A Delsarte–Yudin test of a cyclic code of length 12 and dimension 5 over GF(2) as a ground state of 1/r³ on S¹¹

N = 32 classical particles lie on the unit sphere in ℝ¹², and r is the chord between two. The energy E sums 1/r³ over all 496 pairs, and E₀ is its minimum. The candidate is the sequences of length 12 over GF(2) that obey the linear recurrence with characteristic polynomial z⁵ + z³ + z² + 1, with each symbol replaced by ±1 and the whole vector normalized.

Bounds are rounded outwards (lower ones down, upper ones up). Unlike other decimals, differences from a bound (also as percentages) use its printed value.

Words that differ in w places have the inner product 1 − (1/6)w. The code is linear, and listing it gives each word's partners as 3 at w = 4, 24 at w = 6, 3 at w = 8, 1 at w = 12.

With t = x·y = 1 − r²/2, a pair has f(t) = 1/(2 − 2t)^(3/2). The zonal polynomials of S¹¹ are P₁ = t, P₂ = (12t² − 1)/11, P₃ = (14t³ − 3t)/11, P₄ = (224t⁴ − 84t² + 3)/143, … Decimals are calculated from unrounded values, and then rounded.
t | partners n | f | P₂ | P₃ | P₄
−1 | 1 | 0.125 | 1 | −1 | 1
−1/3 | 3 | 0.22964 | 1/33 | 13/297 | −289/11583
0 | 24 | 0.353553 | −1/11 | 0 | 3/143
1/3 | 3 | 0.649519 | 1/33 | −13/297 | −289/11583
So E/N = ½ Σ n f = 5.6239. The candidate's structure factors S_k = 1 + Σ n P_k are S₁ = 0, S₂ = 0, S₃ = 0, S₄ = 9088/3861, so it's a 3-design. Any configuration's S_k are sums of squares, and for h = Σ c_k P_k,
2E/N = 32c₀ − h(1) + Σ n (f − h) + Σ_(k≥1) c_k S_k.
A bound needs h ≤ f and c₁, c₂, … ≥ 0.

Interpolating f at its own −1, −1/3, −1/3, 0, 0, 1/3, 1/3 gives Newton coefficients 0.125, 0.156959, 0.152078, 0.188112, 0.218619, 0.385789, 0.65484, and h = 0.429713 + 0.77653 P₁ + 1.03972 P₂ + 1.14315 P₃ + 0.956473 P₄ + 0.625083 P₅ + 0.24386 P₆. It proves E₀/N ≥ 4.268, and misses the candidate by (c₄S₄ + c₆S₆)/2 ≈ 1.36.

In an ideal 3-design, the 31 partners would have Σt = −1, Σt² = 5/3, Σt³ = −1. Gauss quadrature puts them at the roots of 57t² + 33t − 2, that is at −0.6343, 0.0553, with weights 3.94, 27.06. Let h touch f nearby. The divided differences of f at −7/11, −7/11, 1/15, 1/15 are
order 0: 0.168902, 0.168902, 0.392103, 0.392103
order 1: 0.154827, 0.317483, 0.630165
order 2: 0.231365, 0.444763
order 3: 0.30354
Newton's products expand as
t + 7/11 = 7/11 + P₁
(t + 7/11)² = 709/1452 + (14/11) P₁ + (11/12) P₂
(t + 7/11)²(t − 1/15) = 1601/21780 + (13579/25410) P₁ + (199/180) P₂ + (11/14) P₃
So h = 0.402715 + 0.611502 P₁ + 0.547665 P₂ + 0.238496 P₃. The slack f − h = (t + 7/11)²(t − 1/15)² f⁽⁴⁾(ξ)/24 is nonnegative, like every derivative of f. Hence E₀/N ≥ (32c₀ − h(1))/2 ≈ (32 × 0.402715 − 1.80038)/2, and
5.5432 ≤ E₀/N ≤ 5.6239.

These bounds differ by 0.0807, which is 7.1% of the 1.13 saved over random positions. Of the slack, 15.3% comes from t = −1, 6.9% from t = −1/3, 9.3% from t = 0 and 68.5% from t = 1/3. The candidate is not a ground state: numerical descent reaches a verified E/N ≤ 5.5860, which is below the candidate's E/N by 0.0379, or 47% of the gap. So 5.5432 ≤ E₀/N ≤ 5.5860.

Lower degrees give 5.22 (degree 1, contacts at −0.032) and 5.46 (degree 2, contacts at −1, 0.022).